A quantum dot of 14 unit cubes in three layers

Layer 1:
· A B ·
· C D ·
E F G ·
· · · ·

Layer 2:
· · · ·
· · · ·
H I J K
· L · ·

Layer 3:
· · · ·
· · · ·
· M N ·
· · · ·

Layers are stacked along z, with x to the right and y up the page. Bound the lowest eigenvalue λ of the continuum −∇² in the union of A to N, with ψ = 0 on its surface. How much does λ rise when one cube is removed?

Bounds, including those on each rise, are rounded outwards (lower ones down, upper ones up). Gaps and rises come from the printed bounds.

Enlarging the dot lowers λ, so the enclosing 4×4×3 box gives λ ≥ π²(1/16 + 1/16 + 1/9) ≥ 2.330. The ball of the same volume 14, with a radius just under 1.4952, lies lower too (Faber–Krahn), so λ ≥ π²/1.4952² ≥ 4.414. Along a wall-to-wall chord of length ℓ, the kinetic energy is at least π²/ℓ² per unit probability. Summed over the axis-parallel chords through a point, 1/ℓ² is 1/9 + 1/9 + 1/9 = 1/3 in F and G; 1/16 + 1/9 + 1/4 = 61/144 in I; 1/16 + 1/9 + 1 = 169/144 in J; 1/16 + 1/4 + 1 = 21/16 in H; 1/9 + 1/4 + 1 = 49/36 in A, B, C, D, E, M and N; 1/16 + 1 + 1 = 33/16 in K; and no less in L. So λ ≥ π²/3 ≥ 3.289.

A plane section, which costs at least its own lowest level (certified separately), can replace two of the chords. Each cube then pays for its section and for the chord normal to it.

normal | sections and their lower bounds | a cheapest cube | λ ≥
x | ACFILM 7.66; BDGJN 9.18; EH 12.33; K 19.73 | I: 7.66 + π²/16 | 8.27
y | EFGHIJKMN 2.57; AB, CD 12.33; L 19.73 | F: 2.57 + π²/9 | 3.66
z | ABCDEFG 3.47; HIJKL 8.03; MN 12.33 | F: 3.47 + π²/9 | 4.56

The inscribed 2×3×1 box ABCDFG gives λ ≤ 49π²/36 ≤ 13.44. A better trial state mixes the normalized ground states of four boxes, each extended by zero: u₁ on ABCDFG (2×3×1, level 13.44), u₂ on EFGHIJ (3×1×2, level 13.44), u₃ on FGIJMN (2×1×3, level 13.44) and u₄ on IL (1×2×1, level 22.21). Where they overlap, (∫uᵢuⱼ, ∫∇uᵢ·∇uⱼ) is (0.174, 0.812) for u₁u₂; (0.128, 0.598) for u₁u₃; (0.656, 7.92) for u₂u₃; (0.258, 1.56) for u₂u₄ and u₃u₄. These are rounded to the safe side, and ψ = 10u₁ + 9u₂ + 6u₃ + 2u₄ has ∫ψ² ≥ 354.008 and ∫|∇ψ|² ≤ 4172.2, so λ ≤ 11.79.

Hersch's method gives each shared face its own number p, and adds p∫ψ² over that face to the energy on one side and −p∫ψ² on the other, which changes nothing in total. Each cube then separates into intervals with these Robin coefficients at their ends (∞ at walls), and λ is at least the lowest cube's level. The table gives each interval's two coefficients and its ground state, with rounded constants and coordinates measured within the cube, and adds up the exact levels, each rounded down.

cube | x ends: ground state | y | z | level ≥
A | (∞, −0.1): sin(1.50x) | (−1.7, ∞): sinh(1.55(1−y)) | (∞, ∞): sin(πz) | 2.26 − 2.42 + 9.86 = 9.70
B | (0.1, ∞): sin(1.63(1−x)) | (−1.8, ∞): sinh(1.68(1−y)) | (∞, ∞): sin(πz) | 2.66 − 2.82 + 9.86 = 9.70
C | (∞, 0.4): sin(1.79x) | (−1.9, 1.7): cosh(1.90(1−y) + 1.4) | (∞, ∞): sin(πz) | 3.20 − 3.63 + 9.86 = 9.43
D | (−0.4, ∞): sin(1.26(1−x)) | (−1.4, 1.8): sinh(1.38(1−y) + 1.0) | (∞, ∞): sin(πz) | 1.59 − 1.90 + 9.86 = 9.55
E | (∞, −1.7): sinh(1.55x) | (∞, ∞): sin(πy) | (∞, −0.2): sin(1.43z) | −2.42 + 9.86 + 2.05 = 9.49
F | (1.7, 0.4): cos(1.25x − 0.94) | (∞, 1.9): sin(2.27y) | (∞, 0.1): sin(1.63z) | 1.55 + 5.14 + 2.66 = 9.35
G | (−0.4, ∞): sin(1.26(1−x)) | (∞, 1.4): sin(2.15y) | (∞, 0.5): sin(1.84z) | 1.59 + 4.61 + 3.37 = 9.57
H | (∞, −1.9): sinh(1.80x) | (∞, ∞): sin(πy) | (0.2, ∞): sin(1.69(1−z)) | −3.24 + 9.86 + 2.85 = 9.47
I | (1.9, 1): cos(1.49x − 0.90) | (3.2, ∞): sin(2.48(1−y)) | (−0.1, 2.1): sin(1.02(1−z) + 0.45) | 2.23 + 6.15 + 1.04 = 9.42
J | (−1, 3.2): sinh(0.766(1−x) + 0.24) | (∞, ∞): sin(πy) | (−0.5, 1.3): sin(0.344(1−z) + 0.26) | −0.59 + 9.86 + 0.11 = 9.38
K | (−3.2, ∞): sinh(3.19(1−x)) | (∞, ∞): sin(πy) | (∞, ∞): sin(πz) | −10.18 + 9.86 + 9.86 = 9.54
L | (∞, ∞): sin(πx) | (∞, −3.2): sinh(3.19y) | (∞, ∞): sin(πz) | 9.86 − 10.18 + 9.86 = 9.54
M | (∞, 0.8): sin(1.96x) | (∞, ∞): sin(πy) | (−2.1, ∞): sinh(2.03(1−z)) | 3.83 + 9.86 − 4.12 = 9.57
N | (−0.8, ∞): sin(0.759(1−x)) | (∞, ∞): sin(πy) | (−1.3, ∞): sinh(0.978(1−z)) | 0.57 + 9.86 − 0.96 = 9.47

Hence λ ≥ 9.35, set by F, which beats the planes' 8.27. Subdividing tightens this. Each row below uses the optimal p on its grid for the lower bound, and Rayleigh–Ritz with piecewise triquadratic functions for the upper one. Graded parts grow as 1:3:5 from both ends.

parts per side | numbers p | functions | lower | upper | gap/upper | time
1 | 18 | 37 | 9.45 | 10.88 | 13% | 10 ms
2 equal | 240 | 555 | 9.80 | 10.69 | 8.3% | 50 ms
4 equal | 2304 | 5719 | 10.17 | 10.59 | 4.0% | 0.7 s
4 graded | 2304 | 5719 | 10.27 | 10.57 | 2.8% | 0.6 s
6 graded | 8208 | 20867 | 10.40 | 10.55 | 1.4% | 4.6 s

Removing a cube can only raise λ. The same method encloses the new level, here for seven of the cubes, favouring the well-occupied ones, beside the (uncertified) probability that each held before. Rises are measured from [10.40, 10.55].

removed | probability | lower | upper | rise
D | 3.8% | 10.83 | 11.12 | 2.6% to 7.0%
E | 2.7% | 10.79 | 11.09 | 2.2% to 6.7%
F | 26% | 12.95 | 13.23 | 22% to 28%
G | 13% | 11.71 | 12.06 | 10% to 16%
I, which cuts off L | 30% | 12.92 | 13.04 | 22% to 26%
J, which cuts off K | 11% | 11.91 | 12.21 | 12% to 18%
L | 1.5% | 10.86 | 11.07 | 2.9% to 6.5%